Three charges in a plane: bounding the mean square distance between particles 1 and 2 from both sides by a moment bootstrap

Particles 1, 2 and 3 move in the xy plane with masses 1, 1 and 4 and charges −1, −1 and 2, and their centre of mass is at rest. The distances of 1 and 2 from 3 are a and b, and from each other u. Throughout, ∇² stands for Σ∇ᵢ²/mᵢ and ∇f·∇g for Σ∇ᵢf·∇ᵢg/mᵢ, summed over the moving particles. E is the ground-state energy. In units with ħ = 1, in which the Coulomb energy of unit charges at unit distance is 1,
  H = −∇²/2 + V, with V = −2/a − 2/b + 1/u.
Take it as known from a trial state that E ≤ −9.487. The trial state's other means are not bounds, however. The task is to bound the mean square distance between particles 1 and 2 in the exact state, without a basis set.

The configurations are |a − b| ≤ u ≤ a + b. The cosines of the triangle's angles at 1, 2 and 3 are c₁ = (a² + u² − b²)/(2au), c₂ = (b² + u² − a²)/(2bu) and c = (a² + b² − u²)/(2ab). The lowest state is unique and has no nodes, so it is a function of a, b and u that is symmetric in a and b. With Δ = ∇²,
  |∇a|² = 5/4, |∇b|² = 5/4, |∇u|² = 2, ∇a·∇b = c/4, ∇a·∇u = c₁, ∇b·∇u = c₂, Δa = 5/(4a), Δb = 5/(4b), Δu = 2/u.
The quantity to bound is the mean of O = u². In the trial state, which comes from a large variational calculation, this mean is about 0.46 (computed).

Let ψ be the lowest state, ⟨X⟩ the mean of X with weight |ψ|², and g = ∇ ln ψ. For any function f, ⟨f(H − E)⟩ = 0, which after integrating by parts reads
  ⟨f|g|²/2 + f(V − E) − Δf/4⟩ = 0.
For any vector field Y, integrating by parts gives
  ⟨Y·g + div Y/2⟩ = 0,
where div(h∇v) = ∇h·∇v + hΔv. Here Y and ∇f must stay bounded near the charges, have no jumps, and grow at most like a power, so that no boundary term is left. The bootstrap keeps a few of these identities, forgets that they come from a wave function, and allows any probability distribution of the configuration and of g that satisfies them. The bound is the most extreme mean of any allowed distribution. An identity that this distribution already satisfies can't improve it alone. One that it violates may not either, if other distributions tie with it. To prove a bound, add the identities with multipliers, so that f and Y become sums, and κ multiplies the virial theorem, ⟨|g|²/2 − V′/2⟩ = 0, where V′ is the derivative of V with respect to a dilation, which multiplies each term by its degree in length. Completing the square in g gives
  ⟨f(V − E) − κV′/2 − Δf/4 + div Y/2 − |Y|²/(2(f + κ))⟩ ≤ 0, provided that f ≥ 0 and f + κ ≥ 0.
As f ≥ 0, this stays true with E raised to −9.487. Call the function in these brackets U. Then if O + U ≥ C everywhere, ⟨O⟩ ≥ C, and if O − U ≤ C everywhere, ⟨O⟩ ≤ C. “Proved” means that this was verified rigorously for all configurations by Bernstein subdivision. Proved bounds are rounded outwards. Limits are for ε → 0⁺, and a vanishing probability can still add to a mean that is large there. The distributions are rounded, so they meet even the kept identities only to within about 3% of their terms.

Each round scans a list of 25 simple identities for single additions, taking each f with its matching Y. It also looks for groups, by adding all the identities up to some degree and, if they gain, dropping the least useful in turn. It sets aside additions that gain too little, are numerically doubtful, or would bring more than 8 new identities or 18 in all. Of the rest it keeps the one with the largest estimate of ln(old gap/new gap)/(n + 1), even if another has a better bound. Here n is the number of identities added, and the gap is to the trial state's mean of O. Any other additions shown are picked afterwards, and only if their bounds are worse and don't nearly tie. The tests on the distributions also come afterwards, and play no part in the choice.

First the lower bound. Start with (1) and (2):
  (1) f = 1: ⟨|g|²⟩/2 − 2⟨1/a⟩ − 2⟨1/b⟩ + ⟨1/u⟩ − E = 0.
  (2) Y = ∇a + ∇b: ⟨∇a·g⟩ + ⟨∇b·g⟩ + 5⟨1/a⟩/8 + 5⟨1/b⟩/8 = 0.
With f = 0.009 and Y = 0.03∇a + 0.03∇b, ⟨O⟩ ≥ 0.01 is proved.

Round 1. Some of the candidate identities:
  (3) Y = ∇u: ⟨∇u·g⟩ + ⟨1/u⟩ = 0.
  (4) Y = u∇u: ⟨u∇u·g⟩ + 2 = 0.
  (5) f = a + b: ⟨(a + b)|g|²⟩/2 − 5⟨1/a⟩/16 − 5⟨1/b⟩/16 − 4 − 2⟨a/b⟩ + ⟨a/u⟩ − 2⟨b/a⟩ + ⟨b/u⟩ − E⟨a + b⟩ = 0.
  (6) Y = a∇b + b∇a: ⟨b∇a·g⟩ + ⟨a∇b·g⟩ + 5⟨a/b⟩/8 + 5⟨b/a⟩/8 + ⟨c⟩/4 = 0.
  (7) The virial theorem, from ⟨[H, G]⟩ = 0 for the generator G of dilations: ⟨|g|²⟩/2 − ⟨1/a⟩ − ⟨1/b⟩ + ⟨1/u⟩/2 = 0.
Adding identities to those kept so far would give (computed):
  (7): ⟨O⟩ ≥ 0.04
  (3), (4), (5), (6) and (7): ⟨O⟩ ≥ 0.23
  (3): ⟨O⟩ ≥ 0.05
Keep (3), (4), (5), (6) and (7). Leaving one of them out would give, for example (computed):
  (3), (4), (5) and (6) alone: ⟨O⟩ ≥ 0.16
  (3), (5), (6) and (7) alone: ⟨O⟩ ≥ 0.07
With f = 0.037 + 0.0003a + 0.0003b, Y = (0.2 + 0.001b)∇a + (0.2 + 0.001a)∇b + (0.2u − 0.037)∇u and κ = 0.05, ⟨O⟩ ≥ 0.22 is proved.
The allowed distribution with the smallest ⟨O⟩ is about this one (computed), which no wave function has:
  probability 0.41 at a = 0.29, b = 0.06, u = 0.23 (in line on the same side of 3), with g = −2.3∇a − 2.3∇b − 0.1∇u
  probability 0.37 at a = 0.36, b = 0.36, u = 0.72 (in line on opposite sides of 3), with g = −2.3∇a − 2.3∇b − 1.23∇u
  probability 0.22 at a = 0.56, b = 0.56, u = 0.28 (29° apart as seen from 3), with g = −2.3∇a − 2.3∇b − 0.22∇u
  probability 0.014ε at a = 20 + ε, b = ε, u = 20 (particle 2 at 3, in line on the same side of 3), with g = −2.2∇a − 2.4∇b − 42.6∇u

Round 2. Some of the candidate identities, tested on this distribution with E = −9.487:
  (8) f = ab: ⟨ab|g|²⟩/2 − 5⟨a/b⟩/16 − 5⟨b/a⟩/16 − 2⟨a⟩ + ⟨ab/u⟩ − 2⟨b⟩ − ⟨c⟩/8 − E⟨ab⟩ = 0.
    Here the left side is 1.21 − 0.89 − 0.21 − 0.75 + 0.34 − 0.56 − 0.03 + 1.18 ≈ 0.29.
  (9) Y = ab∇a + ab∇b: ⟨ab∇a·g⟩ + ⟨ab∇b·g⟩ + ⟨a(10 + c)⟩/8 + ⟨b(10 + c)⟩/8 = 0.
    Here the left side is −0.431 − 0.430 + 0.481 + 0.351 ≈ −0.029.
  (10) Y = u∇a + u∇b: ⟨u∇a·g⟩ + ⟨u∇b·g⟩ + ⟨c₁ + c₂⟩/2 + 5⟨u/a⟩/8 + 5⟨u/b⟩/8 = 0.
    Here the left side is −1.49 − 1.47 + 0.43 + 0.73 + 1.69 ≈ −0.11.
  (11) Y = a∇a + b∇b: ⟨a∇a·g⟩ + ⟨b∇b·g⟩ + 5/2 = 0.
    Here the left side is −1.32 − 0.98 + 2.50 ≈ 0.20.
  (12) f = u²: ⟨u²|g|²⟩/2 − 2 − 2⟨u²/a⟩ − 2⟨u²/b⟩ + ⟨u⟩ − E⟨u²⟩ = 0.
    Here the left side is 2.7 − 2.0 − 1.3 − 13.1 + 0.4 + 2.2 ≈ −11.1.
  (13) Y = u²∇a + u²∇b: ⟨u²∇a·g⟩ + ⟨u²∇b·g⟩ + 5⟨u²/a⟩/8 + 5⟨u²/b⟩/8 + ⟨u(c₁ + c₂)⟩ = 0.
    Here the left side is −0.81 − 0.81 + 0.40 + 4.08 + 0.56 ≈ 3.42.
  (14) Y = u²∇u: ⟨u²∇u·g⟩ + 3⟨u⟩ = 0.
    Here the left side is −1.39 + 1.27 ≈ −0.12.
  (15) f = au + bu: ⟨(au + bu)|g|²⟩/2 − ⟨c₁ + c₂⟩/2 − ⟨a/u⟩/2 − 5⟨u/a⟩/16 − ⟨b/u⟩/2 − 5⟨u/b⟩/16 + ⟨a⟩ − 2⟨au/b⟩ − 2⟨bu/a⟩ + ⟨b⟩ − 4⟨u⟩ − E⟨au + bu⟩ = 0.
    Here the left side is 3.2 − 0.4 − 0.6 − 0.4 − 0.4 − 0.8 + 0.4 − 12.8 − 0.7 + 0.3 − 1.7 + 2.8 ≈ −11.1.
  (16) Y = au∇b + bu∇a: ⟨bu∇a·g⟩ + ⟨au∇b·g⟩ + 5⟨au/b⟩/8 + 5⟨bu/a⟩/8 + ⟨ac₂⟩/2 + ⟨bc₁⟩/2 + ⟨uc⟩/4 = 0.
    Here the left side is −0.48 − 0.55 + 3.99 + 0.22 + 0.02 + 0.09 − 0.03 ≈ 3.26.
  (17) Y = au∇a + bu∇b: ⟨au∇a·g⟩ + ⟨bu∇b·g⟩ + 5⟨u⟩/2 + ⟨ac₁⟩/2 + ⟨bc₂⟩/2 = 0.
    Here the left side is −0.55 − 0.48 + 1.06 + 0.14 + 0.07 ≈ 0.24.
  (18) Y = au∇u + bu∇u: ⟨(au + bu)∇u·g⟩ + 2⟨a⟩ + 2⟨b⟩ + ⟨u(c₁ + c₂)⟩/2 = 0.
    Here the left side is −1.47 + 0.75 + 0.56 + 0.28 ≈ 0.12.
  (19) f = u: ⟨u|g|²⟩/2 − ⟨1/u⟩/2 + 1 − 2⟨u/a⟩ − 2⟨u/b⟩ − E⟨u⟩ = 0.
    Here the left side is 4.57 − 1.54 + 1.00 − 2.35 − 5.40 + 4.01 ≈ 0.29.
Adding identities to those kept so far would give (computed):
  (8) and (9): no gain (meaning under about 1% of what is left to gain)
  (10): no gain
  (11): no gain
  (10) and (19): no gain
  (11), (12), (13), (14), (15), (16), (17) and (18): ⟨O⟩ ≥ 0.329
Keep (11), (12), (13), (14), (15), (16), (17) and (18). Leaving one of them out would give, for example (computed):
  (11), (12), (13), (14), (15), (16) and (17) alone: ⟨O⟩ ≥ 0.301
  (11), (12), (13), (14), (15), (16) and (18) alone: ⟨O⟩ ≥ 0.277
With f = 0.002 + 0.16a + 0.16b + 0.25au + 0.25bu − 0.2038u², Y = (0.333 + 0.4a + 0.63b + 0.6au + 0.5bu − 0.35u²)∇a + (0.333 + 0.63a + 0.4b + 0.5au + 0.6bu − 0.35u²)∇b + (−0.077 + 0.2u + 0.2au + 0.2bu − 0.17u²)∇u and κ = 0.15, ⟨O⟩ ≥ 0.322 is proved.
One more round was tried, but did not end in a better proved bound.

Now the upper bound. Start with (1) and (2).
No bound is found with these alone, so the search first adds (20), (21) and (22):
  (20) f = a² + b²: ⟨(a² + b²)|g|²⟩/2 − 5/2 − 2⟨a²/b⟩ + ⟨a²/u⟩ − 2⟨a⟩ − 2⟨b²/a⟩ + ⟨b²/u⟩ − 2⟨b⟩ − E⟨a² + b²⟩ = 0.
  (21) Y = a²∇b + b²∇a: ⟨b²∇a·g⟩ + ⟨a²∇b·g⟩ + 5⟨a²/b⟩/8 + 5⟨b²/a⟩/8 + ⟨ac⟩/4 + ⟨bc⟩/4 = 0.
  (22) Y = a²∇a + b²∇b: ⟨a²∇a·g⟩ + ⟨b²∇b·g⟩ + 15⟨a⟩/8 + 15⟨b⟩/8 = 0.
With f = 0.155 + 0.4436a² + 0.4436b² and Y = (0.5 + 0.3a² + 1.42b²)∇a + (0.5 + 1.42a² + 0.3b²)∇b, ⟨O⟩ ≤ 1.13 is proved.
The allowed distribution with the largest ⟨O⟩ is about this one (computed), which no wave function has:
  probability 0.79 at a = 0.49, b = 0.49, u = 0.98 (in line on opposite sides of 3), with g = −2.48∇a − 2.48∇b
  probability 0.21 at a = 0.409, b = 0.038, u = 0.371 (in line on the same side of 3), with g = −2.4∇a − 3.21∇b
  probability 2.6ε³ at a = 1/ε + ε, b = ε, u = 1/ε (particle 2 at 3, particle 1 far away, in line on the same side of 3), with g = −0.68∇a − 3.2∇b
  probability 0.33ε⁴ at a = 1/ε² + 1/ε, b = 1/ε, u = 1/ε² (both far away, in line on the same side of 3), with g = −0.68∇a − 3.2∇b

Round 1. Some of the candidate identities, tested on this distribution with E = −9.487:
  (7) as above.
    Here the left side is 7.37 − 2.13 − 7.14 + 0.69 ≈ −1.21.
  (12) as above.
    Here the left side is 7.4 − 2.0 − 3.2 − 9.8 + 0.9 + 10.6 ≈ 3.9.
  (19) as above.
    Here the left side is 5.69 − 0.69 + 1.00 − 3.54 − 7.26 + 8.08 ≈ 3.28.
  (10) as above.
    Here the left side is −2.22 − 2.28 + 0.79 + 1.11 + 2.27 ≈ −0.33.
  (3) as above.
    Here the left side is −3.75 + 1.37 ≈ −2.38.
  (13) as above.
    Here the left side is −2.54 − 3.39 + 1.01 + 3.07 + 1.55 ≈ −0.30.
Adding identities to those kept so far would give (computed):
  (7): ⟨O⟩ ≤ 1.09
  (10) and (19): ⟨O⟩ ≤ 0.95
  (10): no gain
  (3): ⟨O⟩ ≤ 1.06
  (12) and (13): ⟨O⟩ ≤ 0.83
Keep (12) and (13). Leaving one of them out would give, for example (computed):
  (12) alone: ⟨O⟩ ≤ 0.91
  (13) alone: ⟨O⟩ ≤ 1.07
With f = 0.06 + 0.2151a² + 0.2151b² + 0.15u² and Y = (0.2 − 0.13a² + 0.93b² + 0.24u²)∇a + (0.2 + 0.93a² − 0.13b² + 0.24u²)∇b, ⟨O⟩ ≤ 0.85 is proved.
The allowed distribution with the largest ⟨O⟩ is about this one (computed), which no wave function has:
  probability 0.53 at a = 0.263, b = 0.263, u = 0.411 (103° apart as seen from 3), with g = −2.57∇a − 2.57∇b
  probability 0.17 at a = 1.02, b = 0.11, u = 1.04 (97° apart as seen from 3), with g = −0.75∇a − 3.18∇b
  probability 0.16 at a = 0.444, b = 0.064, u = 0.38 (in line on the same side of 3), with g = −1.7∇a − 3.34∇b
  probability 0.14 at a = 0.45, b = 0.145, u = 0.462 (86° apart as seen from 3), with g = −1.74∇a − 3.12∇b
  probability 2.9ε³ at a = 1/ε + ε, b = ε, u = 1/ε (particle 2 at 3, particle 1 far away, in line on the same side of 3), with g = −0.3∇a − 3.2∇b
  probability 0.51ε² at a = 1.04/ε, b = 0.04/ε, u = 1/ε (both far away, in line on the same side of 3), with g = −0.26∇a − 3.25∇b

Round 2. Some of the candidate identities, tested on this distribution with E = −9.487:
  (10) as above.
    Here the left side is −1.14 − 1.90 + 0.60 + 0.80 + 2.39 ≈ 0.75.
  (11) as above.
    Here the left side is −0.92 − 0.63 + 2.50 ≈ 0.95.
  (7) as above.
    Here the left side is 8.07 − 2.85 − 7.03 + 1.09 ≈ −0.72.
Adding identities to those kept so far would give (computed):
  (10): ⟨O⟩ ≤ 0.82
  (11): ⟨O⟩ ≤ 0.70
  (7): ⟨O⟩ ≤ 0.82
Keep (11). With f = 0.285a² + 0.285b² + 0.14u² and Y = (0.3a + 0.02a² + 1.14b² + 0.22u²)∇a + (0.3b + 1.14a² + 0.02b² + 0.22u²)∇b, ⟨O⟩ ≤ 0.7 is proved.

Round 3. Adding identities to those kept so far would give (computed):
  (14): ⟨O⟩ ≤ 0.593
  (10): no gain
  (7): no gain
  (3): ⟨O⟩ ≤ 0.666
Keep (14). With f = 0.223a² + 0.223b² + 0.18u² and Y = (0.2a − 0.02a² + 0.96b² + 0.33u²)∇a + (0.2b + 0.96a² − 0.02b² + 0.33u²)∇b + 0.08u²∇u, ⟨O⟩ ≤ 0.599 is proved.

Round 4. Some of the candidate identities:
  (23) Y = a∇u + b∇u: ⟨(a + b)∇u·g⟩ + ⟨c₁ + c₂⟩/2 + ⟨a/u⟩ + ⟨b/u⟩ = 0.
Adding identities to those kept so far would give (computed):
  (7): no gain
  (5) and (6): ⟨O⟩ ≤ 0.589
  (3), (7), (8), (15), (16), (17), (19) and (23): ⟨O⟩ ≤ 0.518
  (3): ⟨O⟩ ≤ 0.587
Keep (3), (7), (8), (15), (16), (17), (19) and (23). Leaving one of them out would give, for example (computed):
  (3), (8), (15), (16), (17), (19) and (23) alone: ⟨O⟩ ≤ 0.528
  (3), (7), (15), (16), (17), (19) and (23) alone: ⟨O⟩ ≤ 0.538
With f = 0.011 − 0.025u + 0.088a² − 0.06ab + 0.22au + 0.088b² + 0.22bu + 0.147u², Y = (0.068 + 0.08a − 0.15a² + 0.3au + 0.407b² + 0.76bu + 0.29u²)∇a + (0.068 + 0.08b + 0.407a² + 0.76au − 0.15b² + 0.3bu + 0.29u²)∇b + (−0.03 + 0.09a + 0.09b + 0.11u²)∇u and κ = 0.02, ⟨O⟩ ≤ 0.525 is proved.

Together, 0.322 ≤ ⟨O⟩ ≤ 0.525.